Band minimum with anisotropic spin–orbit coupling, in a square lattice with plane group p4gm

A spin-½ particle in the infinite plane has H = p² + 0.8 p₁σy − 0.4 p₂σx + V, where p₁ and p₂ are the components of −i∇ along ∇x and across it (on the side of ∇y), and

V = −C₁ + 0.2 C₂ − 0.5 C₃
C₁ = cos x cos y
C₂ = cos 2x + cos 2y
C₃ = sin 2x sin y − sin x sin 2y

Lengths are in units of a/2π and energies of (2πħ/a)²/2m, for a square of side a. Reciprocal vectors G = (h, j) have integer entries, and |G|² = h² + j². Bound its least energy E₁ over all Bloch vectors.

Bounds are rounded outwards (lower ones down, upper ones up), and squared distances are rounded up. Percentages come from the printed numbers.

Term by term V ≥ −(1×1 + 0.2×2 + 0.5×2) = −2.4, and subdividing the cell proves V ≥ v = −0.794. First bound E₀, the least energy of p² + V, whose eigenfunction is positive and so fully symmetric.

function | t = p² | mean square
f₁ = 1 | 0 | 1
f₂ = cos x cos y | 2 | 1/4
f₃ = cos 2x + cos 2y | 4 | 1
f₄ = sin 2x sin y − sin x sin 2y | 5 | 1/2
f₅ = cos 2x cos 2y | 8 | 1/4
f₆ = cos 3x cos y + cos x cos 3y | 10 | 1/2
f₇ = sin 3x sin 2y − sin 2x sin 3y | 13 | 1/2

C₁f₁ = f₂
C₂f₁ = f₃
C₃f₁ = f₄
Vf₁ = −f₂ + 0.2 f₃ − 0.5 f₄
C₁f₂ = (1/4) f₁ + (1/4) f₃ + (1/4) f₅
C₂f₂ = f₂ + (1/2) f₆
C₃f₂ = −(1/4) f₄ + (1/4) f₇
Vf₂ = −0.25 f₁ + 0.2 f₂ − 0.25 f₃ + 0.125 f₄ − 0.25 f₅ + 0.1 f₆ − 0.125 f₇

Orthogonal to f₁ and f₂, p² + V ≥ t + v ≥ 4 − 0.794 = 3.206. So E = −0.134 is a lower bound if the Schur complement of p² + V − E on f₁ and f₂ is nonnegative. Each other function lowers that by at most the product of its couplings over t + v − E, which leaves [[a, b], [b, c]], with
a = 0.134 − 0.04/3.34 − 0.125/4.34 ≥ 0.0932
c = 0.5835 − 0.0625/3.34 − 0.0078125/4.34 − 0.015625/7.34 − 0.005/9.34 − 0.0078125/12.34 ≥ 0.5596
|b| = |−0.25 + 0.05/3.34 + 0.03125/4.34| ≤ 0.2279
As a > 0 and ac ≥ b², E₀ ≥ −0.134. From above, f₁ + u f₂ has energy (−0.5 u + 0.55 u²)/(1 + 0.25 u²), and u = 0.43 gives E₀ ≤ −0.108. More functions give −0.1298 ≤ E₀ ≤ −0.1297.

Without V the least energy is min [p² − 0.8 |p|] = −0.16, so E₁ ≥ −0.954. Multiplying the minimizing spinor plane wave by that eigenfunction gives E₁ ≤ E₀ − 0.16 ≤ −0.289. Completing squares, H = (p₁ + 0.4σy)² + (p₂ − 0.2σx)² − 0.2 + V. A gauge field, even a matrix one, can't bring the kinetic energy below that of the spinor's modulus, so this diamagnetic inequality gives E₁ ≥ E₀ − 0.2 ≥ −0.330. Or give a share s of p² to the spin terms and the rest to V, and add the two parts' least energies. These rows include the best of s = 0.1, 0.2, …, 0.9:

s | spin part ≥ | lattice part ≥ | E₁ ≥
0.4 | −0.400 | −0.189 | −0.589
0.6 | −0.267 | −0.242 | −0.509
0.8 | −0.200 | −0.332 | −0.532

V's symmetries that keep the two axes, with the spin turned to match, and time reversal leave 1/4 of the zone, a quadrilateral with corners Γ = (0, 0), X = (1/2, 0), X′ = (0, 1/2) and M = (1/2, 1/2). Keep 138 spinor waves, and use H ≥ p² − 0.8 |p| − 0.794 on the rest, with |p| ≥ |G| − max |k|, in a Schur complement at energy 0.5, to get a lower matrix. Cut the domain into cells, and let μ be the lower matrix's least eigenvalue at k, which is at most the lowest band there. For any point c, μ − |k − c|² is concave in k, so its least value at the corners bounds the whole cell. With rounded entries, eight triangles give E₁ ≥ −0.296:

corners | μ there | c | squared distance to c | least difference
Γ, X′, M | −0.150, −0.129, −0.102 | (0.22, 0.23) | 0.102, 0.122, 0.152 | −0.254
Γ, (1/4, 0), (1/4, 1/4) | −0.150, −0.273, −0.238 | (0.25, 0.05) | 0.065, 0.003, 0.040 | −0.278
(1/4, 0), (3/8, 0), (3/8, 1/8) | −0.273, −0.294, −0.283 | (0.38, 0.02) | 0.018, 0.001, 0.012 | −0.295
(1/4, 0), (3/8, 1/8), (1/4, 1/4) | −0.273, −0.283, −0.238 | (0.33, 0.08) | 0.013, 0.005, 0.036 | −0.288
(1/4, 1/4), (3/8, 1/8), (1/2, 1/4) | −0.238, −0.283, −0.240 | (3/8, 1/8) | 0.032, 0, 0.032 | −0.283
(1/4, 1/4), (1/2, 1/4), M | −0.238, −0.240, −0.102 | (0.38, 0.25) | 0.017, 0.015, 0.077 | −0.255
(3/8, 0), X, (3/8, 1/8) | −0.294, −0.286, −0.283 | (0.41, 0.02) | 0.002, 0.009, 0.013 | −0.296
(3/8, 1/8), X, (1/2, 1/4) | −0.283, −0.286, −0.240 | (0.44, 0.06) | 0.009, 0.008, 0.040 | −0.294

Ritz's value at about (0.403, 0), found by the bisection below, gives E₁ ≤ −0.294064. The slack is the distance to the best upper bound, as a share of E₀ − E₁ ≈ 0.164. Now bisect the worst cell repeatedly, each half keeping its parent's bound if that is better. Here the corner values and distances aren't rounded.

method | E₁ ≥ | slack | time
diamagnetic | −0.330 | 22% | –
sharing, s = 0.6 | −0.509 | 131% | –
two triangles | −0.3029 | 5.4% | 23 ms
eight triangles | −0.29474 | 0.41% | 0.1 s
30 triangles | −0.294066 | 0.0012% | 0.6 s

So −0.294066 ≤ E₁ ≤ −0.294064. At Γ the band is at least −0.150, so the minimum isn't there. The spin terms gain between 1.02 and 1.03 times what they do without V. At other couplings:

spin–orbit terms times | E₀ − E₁ | without V | a near-best k
0.5 | [0.040, 0.041] | 0.040 | (0.20, 0)
1 | [0.164, 0.165] | 0.160 | (0.40, 0)
1.5 | [0.370, 0.371] | 0.360 | (0.39, 0)